Electron capture from hydrogen (n = 3) into B⁴⁺ (n = 12)

An electron in ℝ³ has H = −½Δ − 5/r_A − 1/r_B in atomic units, with A and B fixed R apart. In ξ = (r_A+r_B)/R and η = (r_B−r_A)/R, the level 13qπ of BH⁵⁺ has axial angular momentum m = 1, no node in ξ and 11 nodes in η, and 14rπ has one more in η (the names are those of the united atom). How close do their energies E come for 100 ≤ R ≤ 150?

Bounds are rounded outwards (lower ones down, upper ones up). Percentages and the tables' bounds on the gap come from the printed numbers.

A's n = 12 parabolic state with n₁ = 0, n₂ = 10 has E ≈ −0.08681 − 1/R − 36/R² − 1316/R³, and B's n = 3 state with n₂ = 1 has E ≈ −1/18 − 5/R − 45/(2R²) + 45/R³. To order 1/R these uncertified curves meet at 4/(1/32) = 128, and with all their terms at 121. Their combinations have 10 + 1 = 11 or 12 nodes in η.

With E = −2p²/R², 2r_Ar_B(H−E) is the sum of X = −∂(ξ²−1)∂ + 1/(ξ²−1) + p²(ξ²−1) − 6Rξ on ξ > 1 and Y = −∂(1−η²)∂ + 1/(1−η²) + p²(1−η²) − 4Rη on |η| < 1. Both levels use X's lowest eigenvalue α, with Y's twelfth or 13th β. Those never coincide, so 13qπ and 14rπ can't cross. As α + β grows with p and vanishes at a level, the level is above a trial energy exactly when α + β > 0 there. On Laguerre and Legendre series, X and Y are diagonal plus a sum of squares. Dropping the squares beyond a cut gives exact floors under α and β, and zeroing the coefficients beyond it gives ceilings.
At R = 120.2802 and p = 26.72893, 13qπ has α ≤ −643.1420 and β ≤ 643.1415, so α + β ≤ −0.0005, and 14rπ has α ≥ −643.1421 and β ≥ 643.1424, so α + β ≥ 0.0003. In Y, 714.4(1−η²) − 481.1η crests at η = −0.34 with the value 795.4, 152.3 above 13qπ's β ≈ 643.1, so the electron has to tunnel from B to A.

At 120.2802, cuts at N Laguerre and L Legendre terms give:
N | L | 13qπ | 14rπ | apart by at least | time
3 | 32 | [−0.1021, −0.0987] | [−0.1017, −0.0967] | overlap | 30 ms
3 | 35 | [−0.09972, −0.09876] | [−0.09886, −0.09852] | overlap | 30 ms
3 | 38 | [−0.098859, −0.098763] | [−0.098836, −0.098755] | overlap | 40 ms
4 | 41 | [−0.09876638, −0.09876550] | [−0.09876607, −0.09876518] | overlap | 40 ms
5 | 45 | [−0.098765582, −0.098765576] | [−0.098765282, −0.098765276] | 0.000000294 | 40 ms
6 | 45 | [−0.098765578, −0.098765577] | [−0.098765277, −0.098765276] | 0.0000003 | 40 ms

From 100 to 150 the two trade places. The last column has each one's probability (uncertified) of being on B's side of the crest in Y's potential.
R | 13qπ | 14rπ | gap ≤ | on B
100 | [−0.1081, −0.1080] | [−0.1028, −0.1027] | 0.0054 | >0.99, <0.01
120.277 | [−0.09876666, −0.09876665] | [−0.09876587, −0.09876586] | 8.0×10⁻⁷ | 0.96, 0.04
120.279 | [−0.09876595, −0.09876594] | [−0.09876554, −0.09876553] | 4.2×10⁻⁷ | 0.83, 0.17
120.2802 | [−0.0987655772, −0.0987655771] | [−0.0987652767, −0.0987652766] | 3.01×10⁻⁷ | 0.49, 0.51
120.281 | [−0.09876540, −0.09876539] | [−0.09876505, −0.09876504] | 3.6×10⁻⁷ | 0.23, 0.77
120.283 | [−0.09876506, −0.09876505] | [−0.09876435, −0.09876434] | 7.2×10⁻⁷ | 0.05, 0.95
150 | [−0.0957, −0.0956] | [−0.0900, −0.0899] | 0.0058 | <0.01, >0.99

A table says nothing between its rows, but the product RE falls as R grows, by the virial theorem. So on a stretch [x, y] the gap is at least (y × 14rπ's floor at y − x × 13qπ's ceiling at x)/y. For instance,
on [141.9, 150], (141.9×0.0962 − 150×0.09)/150 ≥ 0.00100;
on [136, 141.9], (136×0.0968 − 141.9×0.092)/141.9 ≥ 0.000775;
on [131.8, 136], (131.8×0.0973 − 136×0.0936)/136 ≥ 0.000695;
on [120.28021, 120.28035], (120.28021×0.09876557 − 120.28035×0.09876524)/120.28035 ≥ 2.15×10⁻⁷;
on [120.28007, 120.28021], (120.28007×0.09876561 − 120.28021×0.09876528)/120.28021 ≥ 2.15×10⁻⁷;
on [120.27993, 120.28007], (120.27993×0.09876565 − 120.28007×0.09876531)/120.28007 ≥ 2.25×10⁻⁷;
on [101.7, 107], (101.7×0.107 − 107×0.1011)/107 ≥ 0.000600;
on [100, 101.7], (100×0.108 − 101.7×0.1023)/101.7 ≥ 0.00389.
79 stretches prove a gap of at least 2.00×10⁻⁷, 110 stretches (5.0 s) prove 2.80×10⁻⁷, and 161 stretches (7.4 s) prove 2.95×10⁻⁷. So the least gap is in [2.95×10⁻⁷, 3.01×10⁻⁷], which fixes it to 2.0%; its top end is 0.00054% of hydrogen's n = 3 binding energy.

The slopes of the two series differ by 4/R² − 27/R³ − 4083/R⁴ = 0.000242 at R = 120. With that, Landau–Zener theory (no bound) gives even odds of capture in one passage at the radial speed π(3.01×10⁻⁷)²/(2 ln 2 × 0.000242) = 8.5×10⁻¹⁰.